Temple's bound for Li₄H₄¹⁵⁺ as a tetrahedron with a larger concentric inverted tetrahedron

Nuclei 1–4 (charge 3) are 0.64 from the origin along (1,1,1), (1,−1,−1), (−1,1,−1) and (−1,−1,1); nuclei 5–8 (charge 1) are 0.96 from the origin along (−1,−1,−1), (−1,1,1), (1,−1,1) and (1,1,−1). They are held fixed. An electron in ℝ³, at distances r₁, …, r₈ from them, has H = −½Δ − 3/r₁ − 3/r₂ − 3/r₃ − 3/r₄ − 1/r₅ − 1/r₆ − 1/r₇ − 1/r₈ in atomic units. We enclose its ground energy E from a trial function's mean ⟨H⟩ and variance σ².

Bounds are rounded outwards (lower ones down, upper ones up), and gaps come from the printed numbers. Each basis's ⟨H⟩ and Eckart's numerator are rounded up, and ρ and Eckart's denominator down.

The point group Td makes the sites within {1–4} and {5–8} equivalent. The distances, which the sums use unrounded, are
site | to 1 | to 2 | to 3 | to 4 | to 5 | to 6 | to 7 | to 8 | others' charge/distance, summed | ⟨H⟩ in its 1s orbital
1 | 0 | 1.05 | 1.05 | 1.05 | 1.6 | 0.96 | 0.96 | 0.96 | 12.4 | −16.8
5 | 1.6 | 0.96 | 0.96 | 0.96 | 0 | 1.57 | 1.57 | 1.57 | 13.2 | −10.6

The ground state has no node, so the group leaves it unchanged, and all trial functions below are invariant too. If ρ is at most the next level of that symmetry, then ⟨(H−E)(H−ρ)⟩ ≥ 0, so E ≥ ⟨H⟩ − σ²/(ρ − ⟨H⟩) once ⟨H⟩ < ρ. Birman–Schwinger with N Sturmian shells on each of the 8 sites and a bounded tail certifies these floors under the first three such levels:
N | lowest | second | third | time
2 | −27.2 | −19.2 | −17.8 | 20 ms
4 | −19.8 | −11.9 | −11.2 | 10 ms
6 | −19.4 | −11.0 | −9.37 | 20 ms
8 | −19.3 | −11.0 | −8.98 | 40 ms
12 | −19.3 | −11.0 | −8.84 | 0.2 s
20 | −19.19 | −10.92 | −8.796 | 3.2 s
So take ρ = −11.

As a first trial function u, add up
e^(−0.8rᵢ²) + 10e^(−4rᵢ²) + 6e^(−25rᵢ²) for i = 1–4;
−e^(−0.8rᵢ²) + 2e^(−4rᵢ²) for i = 5–8.
With T = −½Δ and V = T − H, normalized u has ⟨T⟩ = 3.89, ⟨V⟩ = 22.36, ‖Tu‖² = 61.5, 2⟨Tu,Vu⟩ = 262.6 and ⟨V²⟩ = 568.6. So ⟨H⟩ is in [−18.48, −18.47] and σ² = ‖Hu‖² − ⟨H⟩² ≈ 61.5 − 262.6 + 568.6 − 341.3, from unrounded integrals, is at most 26.3, which gives E ≥ −18.48 − 26.3/7.47 ≥ −22.1.

Now give each site Gaussians with exponents 0.2×2.5ʲ, j = 0–31 for s, 1–10 for p, 1–6 for d and 2–4 for f, and keep their combinations of that symmetry; the interval integrals take 14 s. Temple uses the Ritz vector, and Lehmann's bound is Temple's maximized over the basis, which grows in j or in angular momentum, whichever gives the smaller σ². The split is the percentage of σ² within 0.04 of a site, from 0.04 to 0.4, and beyond 0.4 (uncertified).
basis | size | ⟨H⟩ | σ² ≤ | split | Temple | Lehmann | its gap/(−E)
s, j≤3 | 8 | −18.31 | 26.3 | 30/48/22 | −22.0 | −20.7 | 12%
sp, j≤3 | 14 | −18.87 | 19.4 | 39/52/9 | −21.4 | −20.5 | 8.5%
sp, j≤6 | 26 | −19.159 | 12.7 | 85/13/2 | −20.72 | −20.10 | 4.9%
sp, j≤10 | 42 | −19.171 | 2.88 | 86/5/9 | −19.53 | −19.46 | 1.5%
sp, j≤15 | 52 | −19.1710 | 0.664 | 42/18/40 | −19.253 | −19.221 | 0.26%
spd, j≤15 | 64 | −19.1830 | 0.276 | 93/2/5 | −19.217 | −19.216 | 0.17%
spd, j≤20 | 74 | −19.18306 | 0.0468 | 59/11/30 | −19.1888 | −19.1877 | 0.024%
spd, j≤25 | 84 | −19.18306 | 0.0234 | 18/23/59 | −19.1860 | −19.1849 | 0.0096%
spdf, j≤25 | 96 | −19.183496 | 0.00292 | 92/3/5 | −19.18386 | −19.18385 | 0.0018%
spdf, j≤31 | 108 | −19.1834965 | 0.000442 | 47/21/32 | −19.183551 | −19.183548 | 0.00027%
In the last row Temple's bound is 0.000442/8.18 ≈ 5.4×10⁻⁵ under ⟨H⟩, and beats the Sturmian floor −19.19.

Raising the top exponent from 1.8×10⁹ to 4.3×10¹¹ divides σ² by 6.6 and lifts Temple's bound by 0.00031, while the unrounded ⟨H⟩ moves by less than 10⁻⁹. A missing cusp costs variance in proportion to (charge × ψ)² at the site. The best ψ has |ψ| = 1.3 at {1–4} and |ψ| = 0.19 at {5–8}, which, counting every site, predicts shares of 100% and <1%; within 0.04 of the sites, the row spd, j≤15 has 99% and 1%. In the row s, j≤3, Lehmann's vector cuts Temple's error, measured from −19.1834965, 1.9-fold although only 71% of it is the wanted state; 22% is the last row's second Ritz state, at −10.9.

Leaving out some of the 108 functions moves the two unrounded bounds as follows:
left out | ⟨H⟩ rises by | Lehmann falls by
j>10 | 4.9×10⁻⁵ | 0.25
exponents up to 0.5 | 5.3×10⁻⁷ | 1.4×10⁻⁶
p | 0.010 | 0.018
d | 0.0010 | 0.0026
f | 0.00043 | 0.00097
those on {1–4} | 0.45 | 1.2
those on {5–8} | 0.0016 | 0.0081

With ρ = −11.9 from N = 4, Temple's last gap would be 6.1×10⁻⁵ in place of 5.4×10⁻⁵. Ignoring symmetry, ρ couldn't exceed the first excited level, about −15.83 (uncertified), which would widen the gap at least 2.4-fold. Lehmann's method with two levels under ρ = −8.8 gives E ≥ −19.183537. Its floor for the second level of this symmetry, with the second Ritz value, puts that level in [−10.9163, −10.9144], which is [8.2671, 8.2692] above E. By Eckart's inequality, at most (⟨H⟩ − E)/(ρ − E) ≤ 4.1×10⁻⁵/8.18 ≤ 5.1×10⁻⁶ of the last Ritz vector's squared norm lies outside the true state. Altogether −19.183537 ≤ E ≤ −19.1834965.